Exactly solvable pieces for the SU(3) Heisenberg model on a bond-depleted body-centred cubic lattice, J = (1, 1/2, 1)

SU(3) spins, each with three colours, sit on an infinite body-centred cubic lattice with 3/16 of its bonds removed. Its 3D cell has four sites (A, B1 to B3), and B1(1,−1,0) is B1 shifted by (1,−1,0) cells. Each cell's 13 bonds form three symmetry classes:
class 1, J₁ = 1: A–B1, A–B1(1,−1,0), A–B2(0,−1,0), A–B2(1,−1,1), A–B3, A–B3(0,−1,1) (making separate nets)
class 2, J₂ = 1/2: B1–B2, B1–B2(0,−1,1), B1–B3(−1,0,0), B1–B3(0,0,1), B2–B3, B2–B3(−1,1,0) (making a connected net)
class 3, J₃ = 1: A–A(1,0,0) (making chains)
H = Σ J Pᵢⱼ counts each bond once, and Pᵢⱼ swaps two sites' colours. Bound the ground-state energy per site, e.

Decimal bounds are rounded outwards (lower ones down, upper ones up). Gaps and percentages come from the printed numbers.

Let pₖ be the mean of ⟨P⟩ over class k. The classes have 3/2, 3/2 and 1/4 bonds per site, so e = (3/2)p₁ + (3/4)p₂ + (1/4)p₃. An operator inequality on a small piece, averaged over its symmetry copies, constrains p₁, p₂ and p₃ in any state. Minimizing e under such constraints gives a lower bound. A piece's sites are numbered as listed. The sum C of all swaps within a set equals Σ (column − row) over the boxes of its Young diagram, which has at most three rows, and subsets' diagrams combine by the Littlewood–Richardson rule. Diagrams are given by row lengths, in the order of the C terms.

Single bonds allow −1 ≤ p₁, p₂, p₃ ≤ 1, so e ≥ −5/2, with the optimum p = (−1, −1, −1).

Stars.
(a) On the six-arm star {A, B1, B3, B2(0,−1,0), B1(1,−1,0), B3(0,−1,1), B2(1,−1,1)}, P₁₂+P₁₃+P₁₄+P₁₅+P₁₆+P₁₇ = C(1…7) − C(2…7) has minimum −2, at [3,3,1] [3,3] (C = 1, 3), [4,2,1] [4,2] (C = 3, 5) and [5,1,1] [5,1] (C = 7, 9), and next −1. Its six bonds of class 1 give 6p₁ ≥ −2, which the last optimum's −6 violates.
(b) The six-arm star {B1, A, B2, B3(−1,0,0), B3(0,0,1), A(−1,1,0), B2(0,−1,1)} has the levels of (a). Its bonds 1–2, 1–6 (class 1) and 1–3, 1–4, 1–5, 1–7 (class 2) give 2p₁ + 4p₂ ≥ −2, which the last optimum's −6 violates.
(c) On the eight-arm star {A, B1, B3, A(1,0,0), A(−1,0,0), B2(0,−1,0), B1(1,−1,0), B3(0,−1,1), B2(1,−1,1)}, P₁₂+P₁₃+P₁₄+P₁₅+P₁₆+P₁₇+P₁₈+P₁₉ = C(1…9) − C(2…9) has minimum −2, at [4,4,1] [4,4] (C = 6, 8), [5,3,1] [5,3] (C = 8, 10), [6,2,1] [6,2] (C = 12, 14) and others, and next −1. Its bonds 1–2, 1–3, 1–6, 1–7, 1–8, 1–9 (class 1) and 1–4, 1–5 (class 3) give 6p₁ + 2p₃ ≥ −2, which the last optimum's −8 violates.
By (a), (b) and (c), e = (1/16)(6p₁) + (3/16)(2p₁ + 4p₂) + (1/8)(6p₁ + 2p₃) ≥ −1/8 − 3/8 − 1/4 = −3/4, now at p = (−1/3, −1/3, 0).

Complete multipartite pieces.
(d) On the square {A, B2, B1, B3} (opposite corners first), P₁₃+P₁₄+P₂₃+P₂₄ = C(1…4) − C(3,4) − C(1,2) has minimum −2, at [2,1,1] [2] [1,1] (C = −2, 1, −1) and [2,2] [2] [2] (C = 0, 1, 1), up to swapping like groups of sites, and next 0, for example at [2,1,1] [1,1] [1,1] (C = −2, −1, −1). Its bonds 1–3, 1–4 (class 1) and 2–3, 2–4 (class 2) give 2p₁ + 2p₂ ≥ −2, which the last optimum's −4/3 satisfies.
They gain nothing, as p = (−1/3, −1/3, 0) still satisfies all 3 inequalities kept for these pieces. The others are 2p₁ + p₂ + p₃ ≥ −2, from equal weights on the square {A, B1(1,0,0), B3, A(1,0,0)} (opposite corners first); and 3p₁ + 2p₂ + p₃ ≥ −3, from equal weights on the complete bipartite graph of 2 + 3 sites {A, B1(1,0,0), B3, A(1,0,0), B2(1,−1,1)}.

Trial states give upper bounds.
A group of n sites, antisymmetrized in n colours, has P = −1 inside. Between groups of n and m sites with s colours in common, ⟨P⟩ = s/(nm).
Colour {A, B2(0,−1,0), B3(0,−1,1)} with 1,2,3, {B1, B2, B1(0,1,−1)} with 1,2,3, {B3, B2(0,0,−1), A(0,1,−1)} with 1,2,3 and {A(0,1,0), B1(0,1,0), B3(0,0,1)} with 1,2,3, and repeat by (1,1,−1), (1,0,1) and (1,−1,0). Then p₁ = (6 × (−1) + 12 × 1/3)/18 = −1/9, p₂ = (2 × (−1) + 16 × 1/3)/18 = 5/27 and p₃ = 1/3, so e ≤ 1/18 < 0.0556.
Random colours have e = 5/6, and the trial state gains 7/9 on that.

Each row keeps the pieces above it, except in the last column. Gaps run from the exact fractions above to the 1/18 of the trial state, relative to that gain.
pieces added | inequalities kept for these pieces (the strongest for each left side) | e ≥ | gap | e ≥ from these and single bonds
single bonds | 6 | −2.5000 | 329% | −2.5000
stars | 11 | −0.7500 | 104% | −0.7500
complete multipartite pieces | 3 | −0.7500 | 104% | −1.5000
The last column also rests on:
  for complete multipartite pieces, e = (1/2)p₁ + (1/4)(2p₁ + 2p₂) + (1/4)(2p₁ + p₂ + p₃) ≥ −1/2 − 1/2 − 1/2 = −3/2
Of the inequalities kept in all rows together, eight aren't printed above, as no bound in the table needs them.

So −0.7500 ≤ e ≤ 0.0556. The trial state leaves slack 4/3 in (a), 68/27 in (b) and 2 in (c). Multiplied by 1/16, 3/16 and 1/8, that is 10%, 59% and 31% of the gap of 29/36. With e ≤ 1/18, single bonds and the lettered inequalities force −0.334 ≤ p₁ ≤ 0.605; −0.803 ≤ p₂ ≤ 0.741.

With unweighted pieces alone, the bound depends on the number of colours as follows:
colours | inequalities that decide | e ≥
2 | 6p₁ ≥ −1 (six-arm star); 2p₁ + 4p₂ ≥ −1 (six-arm star); 6p₁ + 2p₃ ≥ −1 (eight-arm star) | −3/8
3 | 6p₁ ≥ −2 (six-arm star); 2p₁ + 4p₂ ≥ −2 (six-arm star); 6p₁ + 2p₃ ≥ −2 (eight-arm star) | −3/4
4 | 6p₁ ≥ −3 (six-arm star); 2p₁ + 4p₂ ≥ −3 (six-arm star); 6p₁ + 2p₃ ≥ −3 (eight-arm star) | −9/8
5 | 6p₁ ≥ −4 (six-arm star); 2p₁ + 4p₂ ≥ −4 (six-arm star); 6p₁ + 2p₃ ≥ −4 (eight-arm star) | −3/2
6 | 6p₁ ≥ −5 (six-arm star); 2p₁ + 4p₂ ≥ −5 (six-arm star); 6p₁ + 2p₃ ≥ −5 (eight-arm star) | −15/8
8 | p₁ ≥ −1 (bond); p₂ ≥ −1 (bond); 6p₁ + 2p₃ ≥ −7 (eight-arm star) | −19/8